Glauber dynamics of the Ising ferromagnet in a field on the honeycomb lattice

Every site of the honeycomb lattice (each site has 3 neighbours) has a spin + or −. A configuration's weight has a factor 5/2 per bond with equal spins and 5 per +. At rate 1 each site is redrawn given the rest. Bound the generator's least nonzero decay rate Δ, for all large periodic systems whose sides are multiples of 6 cells.

All bounds and ranges are rounded outwards (lower limits down, upper ones up). The percentage width comes from the printed bounds.

Dobrushin's bound. A one-site difference between two coupled copies heals at rate 1. It spreads to a neighbour no faster than its influence, the total variation by which it changes that neighbour's law. So Δ ≥ 1 − Σ influence. Throughout, outside neighbours are treated as independent, even if shared or adjacent, which only adds cases. A site's law, as one neighbour (the partner) changes, with one row for each value of its odds:
other neighbours | odds +:− without the partner | P(+) if the partner is +, − | influence
++ | 125:4 | 625/633, 25/27 | 350/5697
+− | 5:1 | 25/27, 2/3 | 7/27
−− | 4:5 | 2/3, 8/33 | 14/33
Here 1 − (3·14/33) is −3/11, so it fails.

Pairs. Minus the generator is a sum H of projectors hₓ = 1 − (conditional average over site x), which commute unless adjacent, so H² ≥ H + Σ{h,h′} over bonds. Also {h,h′} ≥ −c(h + h′), with c the two sites' maximal correlation given the rest. The largest distinct values:
their odds without each other | joint weights | c²
4:5, 4:5 | [[16,8], [8,25]] | 336²/(24·33·24·33) = 196/1089
So the largest c equals the largest influence, and this gains nothing on Dobrushin.

The coefficient of h may depend on the other sites, which h leaves alone. An exact check shows {h,h′} + ah + a′h′ ≥ 0 with these a, listed by the site's odds without its partner, for partner +, −:
125:4 → 0.283, −0.027; 5:1 → 0.438, 0.109; 4:5 → 0.63, 0.283
Over its bonds, a site's a add up to 3·0.283 = 0.849 amid +++; −0.027 + 2·0.438 = 0.849 amid ++−; 2·0.109 + 0.63 = 0.848 amid +−−; 3·0.283 = 0.849 amid −−−. The largest possible sum is 0.849, so Δ ≥ 0.151.

Clusters. A semidefinite program shares the products in H² among the bonds and the connected sets of k sites, so that each set's Σb{h,h′} + Σah is ≥ 0 for every boundary. Then Δ ≥ 1 − Σa, summed over the sets that contain a site.
k | shapes | boundary cases | Δ ≥ (each a constant) | Δ ≥ (each a depends on the neighbours) | unknowns in the latter | seconds
2 | 1 | 6 | fails (≈ −0.27) | 0.153 | 6 | 0.01
3 | 1 | 18 | fails (≈ −0.14) | 0.344 | 20 | 0.04
4 | 2 | 37 | 0.0549 | 0.569 | 36 | 0.2
5 | 2 | 84 | 0.129 | 0.620 | 65 | 3
Without the positive products of non-neighbours, k = 5 gives 0.203.

Upper bound. Δ ≤ ⟨H²⟩/⟨H⟩ for any test function. Take Σεₓuₓ, with u = 1, −1 on +, − and ε of one sign. With dₓ = hₓuₓ, the ratio is 1 + 2Σ_bonds Re(ε*ε′)⟨dd′⟩/Σ_sites |ε|²⟨d²⟩. Each average lies between its extremes over all boundary conditions of a surrounding patch:
patch | ⟨d²⟩ | ⟨dd′⟩ | Δ ≤
6 sites (0.01 s) | 0.059 to 0.324 | −0.0739 to −0.004 | 0.963
10 sites (0.01 s) | 0.06 to 0.129 | −0.0236 to −0.0041 | 0.905
14 sites (0.03 s) | 0.0607 to 0.0724 | −0.00751 to −0.0042 | 0.826
20 sites (0.5 s) | 0.0608 to 0.0642 | −0.00497 to −0.00421 | 0.804
Per cell, the last is 1 + (−6·0.00421)/(2·0.0642). So 0.620 ≤ Δ ≤ 0.804, a width of 23% of the upper bound.